A moment hierarchy for spins 1 on a decagonal antiprism

All 20 sites have spin s = 1. H = Σ J Sᵢ·Sⱼ over 40 bonds:
J = 4 on the path 1–2–…–10, the path 11–12–…–20, 1–10, 11–20
J = 1 on 1–11, 1–12, 2–12, 2–13, 3–13, 3–14, 4–14, 4–15, 5–15, 5–16, 6–16, 6–17, 7–17, 7–18, 8–18, 8–19, 9–19, 9–20, 10–11, 10–20
It has 3.5×10⁹ states and 40 site symmetries. Enclose its ground-state energy E₀.

Bounds are rounded outwards (lower ones down, upper ones up). Gaps and percentages come from the printed bounds.

Luttinger–Tisza. The matrix J has det(x − J) = (x + 8)²(x − 6)(x − 10)(x² + 3x − 29)²(x² + 5x − 5)²(x⁴ − 8x³ − 21x² + 128x + 181)². Its lowest eigenvalue is −8 (2-fold), so J + μ ⪰ 0 for μ = 8. Then H + ½Σ μSᵢ² is a sum of squares, and E₀ ≥ −½Σ μ s(s+1) = −½(20×8×2) ≥ −160.00. With s² instead, unentangled states have ⟨H⟩ ≥ −80.00.

Or split H into solvable pieces and their symmetry images, and add up the minima. S(A) sums the spins on the sites A:
  1.75 S₁·S(2,10) ≥ −1.75×1×(2 + 1) = −5.25 [20 images]
  0.25 S(1,2,12)² ≥ 0 [20 images]
Pairs in several pieces get their full J: 2×1.75 + 0.5 = 4 on 1–2; 2×0.5 = 1 on 1–11 (and pairs equivalent by symmetry). Subtract the squares' s(s+1) terms, 15×2 = 30. So E₀ ≥ −20×5.25 − 30 = −135. Luttinger–Tisza's optimum would make 1.75 S₁·S(2,10) ≈ −7.0, below its minimum.

Singlets on 1–10, 2–3, 4–5, 6–7, 8–9, 11–20, 12–13, 14–15, 16–17, 18–19 give E₀ ≤ −10×8 = −80.

Matrix-product states of spin 0 keeping 10, 30, 100 and 300 multiplets (16 s) certify E₀ ≤ −109.64, −112.40, −113.03 and −113.07. From below, minimize ⟨H⟩ over moments that obey ⟨O†O⟩ ≥ 0 for O in a growing span of operators, and two commutator conditions that any ground state meets. Quadratics are Sᵢ·Sⱼ, Sᵢ×Sⱼ and the symmetric traceless tensors SᵢᵃSⱼᵇ (also with i = j). Gaps are relative to the best trial energy, −113.07:
  the identity and the 20 spins, which is Luttinger–Tisza with the best μ (10 moments, <0.1 s): E₀ ≥ −160.00, gap 42%
  + quadratics on the 40 bonds (116 moments, 0.2 s): E₀ ≥ −116.48, gap 3.0%
  + quadratics on 80 pairs within distance 2 (283 moments, 0.4 s): E₀ ≥ −115.83, gap 2.4%
  + quadratics on all 190 pairs (540 moments, 2 s): E₀ ≥ −114.72, gap 1.5%
  + ⟨[H, Sᵢ·Sⱼ×Sₖ]⟩ = 0 (540 moments, 1 s): E₀ ≥ −114.68, gap 1.4%
  + ⟨[O†, [H, O]]⟩ ≥ 0 (540 moments, 6 s): E₀ ≥ −114.16, gap 0.96%
  + Sᵢ(Sⱼ·Sₖ) and Sᵢ·Sⱼ×Sₖ on connected sites (1964 moments, 19 s): E₀ ≥ −113.45, gap 0.34%
So −5.673 ≤ E₀/20 ≤ −5.653. Entanglement gains at least −80 + 113.07 = 33.07, and the enclosure's width, 0.38, is 1.1% of that.

The quadratics gain 45.28 in reaching −114.72. That bound falls to −116.43 (4% of the gain lost) without Sᵢ·Sⱼ, falls to −131.78 (38% of the gain lost) without Sᵢ×Sⱼ and falls to −114.93 (under 1% of the gain lost) without the tensors.

Uncertified mean ⟨Sᵢ·Sⱼ⟩ in the last relaxation (trial state in brackets), for 150 of the 190 pairs:
  distance 1: −1.408 (−1.405) on 20 pairs like 1–2, −0.039 (−0.033) on 20 pairs like 1–11
  distance 2: 0.780 (0.782) on 20 pairs like 1–3, 0.073 (0.060) on 20 pairs like 1–13
  distance 3: −0.641 (−0.649) on 20 pairs like 1–4, −0.066 (−0.050) on 20 pairs like 1–14
  distance 4: 0.527 (0.537) on 20 pairs like 1–5
  distance 5: −0.511 (−0.526) on 10 pairs like 1–6
The pieces' gap of 19% arises as the trial state's unrounded correlations give 1.75 S₁·S(2,10) ≈ −4.92 against −5.25 and 0.25 S(1,2,12)² ≈ 0.76 against 0.

With ⟨H⟩ at most the trial energy, quadratics and commutators certify that in any ground state ⟨Sᵢ·Sⱼ⟩, averaged over the 20 pairs like 1–11, is in [−0.112, 0.001], which leaves its sign open. Likewise S(S+1) ≤ 2.6, so the total spin is at most 1.